Free energy of the spin-½ Heisenberg model on the edge-decorated triangular lattice with two types of bond at T = 4

The infinite edge-decorated triangular lattice has sites A, B, C and D in each cell (x,y). With a bare letter meaning cell 0, the bonds of type 1 are the translates of A–B, A–B(−1,0), B–C and B–C(1,−1); those of type 2 are the translates of B–D and B–D(0,−1). Each site has Pauli matrices σ = (X, Y, Z), and H is the sum of σᵢ·σⱼ over bonds of type 1 and −(1/2) σᵢ·σⱼ over bonds of type 2. Bound f = −T ln tr e^(−H/T) per site.

Bounds are rounded outwards (lower ones down, upper ones up). Gaps and their scale Δ come from the printed numbers, and Δ is rounded up.

Cover the lattice with copies of a tile of N sites. The product of their Gibbs states gives Nf ≤ −T ln tr e^(−H_tile/T) + ⟨cut bonds⟩ (Gibbs–Bogoliubov). For a lower bound, put bonds related by H's symmetries in one class, and divide each coupling in the tile by the share of its class that the tiles keep. H is then the mean of that tiling's symmetric images, and as f is concave in H, Nf is at least the scaled tile's free energy.

The tile 1 = A, 2 = B, 3 = C, 4 = D has these levels.
total spin 0: −9/2, 3/2
total spin 1: (−1 − 4√3)/2, −1/2, (−1 + 4√3)/2
total spin 2: 3/2
The trace is e^(9/8) + 3e^(0.9910) + 3e^(1/8) + 6e^(−3/8) + 3e^(−0.741) ≈ 20.115, and the cut bonds average zero, so f ≤ −3.0014. Scaling 1–2, 2–3, 2–4 by 2 makes the trace e^(9/4) + 3e^(1.98205) + 3e^(1/4) + 6e^(−3/4) + 3e^(−1.482) ≈ 38.628, so f ≥ −3.6540.

These are the bounds from the tiles found to keep the most squared coupling, with times that leave out that search.
N | bonds kept | f ≥ | f ≤ | time
4 | 3 of 6 | −3.6540 | −3.0014 | 0.01 s
8 | 7 of 12 | −3.4728 | −3.0474 | 0.04 s
12 | 12 of 18 | −3.4139 | −3.0680 | 2 s

Now order the sites by y, then x, then letter. Give each a shield, a few earlier sites, and let h be its bonds to earlier sites. By strong subadditivity, f is at least the mean over sites of ⟨h⟩ − T[S(site and shield) − S(shield)]. Each term alone is at least −T ln λmax(R), where R is e^(−h/T) traced over the site.
A has the earlier neighbour B(−1,0), and R = 2.227. Its shield then grows by C(1,−1), D(0,−1), C(2,−1), D(−1,0), D(1,−1).
B has the earlier neighbours A, C(1,−1), D(0,−1), and R has eigenvalues 2.043 (×2), 2.528 (×4), 2.958 (×2). Its shield then grows by C(2,−1), D(−1,0), D(1,−1).
C has the earlier neighbour B, and R = 2.227. Its shield then grows by D(−1,0), C(−1,0), D(−2,0), C(2,−1), C(−2,0).
D has the earlier neighbour B, and R = 2.043. Its shield then grows by C, C(2,−1), D(−1,0), D(1,−1), C(3,−1).
So −ln(2.227 × 2.958 × 2.227 × 2.043) gives f ≥ −3.41. The Markov entropy decomposition instead minimizes that mean over density matrices that agree wherever their images under H's symmetries overlap, with shields grown to k sites. Its gap to the best tiling's f ≤ −3.0680 is given relative to Δ = 0.463, the most that the best lower bound lets f lie below −T ln 2.
k | unknown averages | f ≥ | gap/Δ | time
1 | 7 | −3.3185 | 54% | 0.2 s
2 | 9 | −3.2463 | 39% | 0.1 s
3 | 24 | −3.2417 | 38% | 0.2 s
4 | 90 | −3.2380 | 37% | 0.3 s
5 | 340 | −3.2355 | 36% | 2 s
6 | 1231 | −3.2353 | 36% | 16 s

These are some uncertified averages in the density matrices that attain those bounds, with a dash where none of them holds the sites.
average | k = 1 | k = 2 | k = 6
⟨XX⟩ on A, B | −0.330 | −0.299 | −0.289
⟨XX⟩ on B, D | 0.156 | 0.110 | 0.100
⟨ZZ⟩ on A, C(1,−1) | 0.333 | 0.114 | 0.062
⟨ZZ⟩ on B(−1,0), C(1,−1) | – | −0.289 | −0.017
⟨ZZ⟩ on A, D(0,−1) | −0.329 | −0.055 | −0.029
⟨ZZ⟩ on B, D(−1,0) | – | 0.115 | 0.013

For comparison, the high-temperature series −T ln 2 − (27/16)T⁻¹ − (15/16)T⁻² + (357/128)T⁻³ is no bound. It is set beside the bounds on f here.
T | k = 4 ≥ | tiles ≤ | series
16 | −11.200 | −11.162 | −11.199
8 | −5.770 | −5.692 | −5.765
4 | −3.238 | −3.068 | −3.209
2 | −2.301 | −1.923 | −2.116
1 | −2.097 | −1.491 | −0.529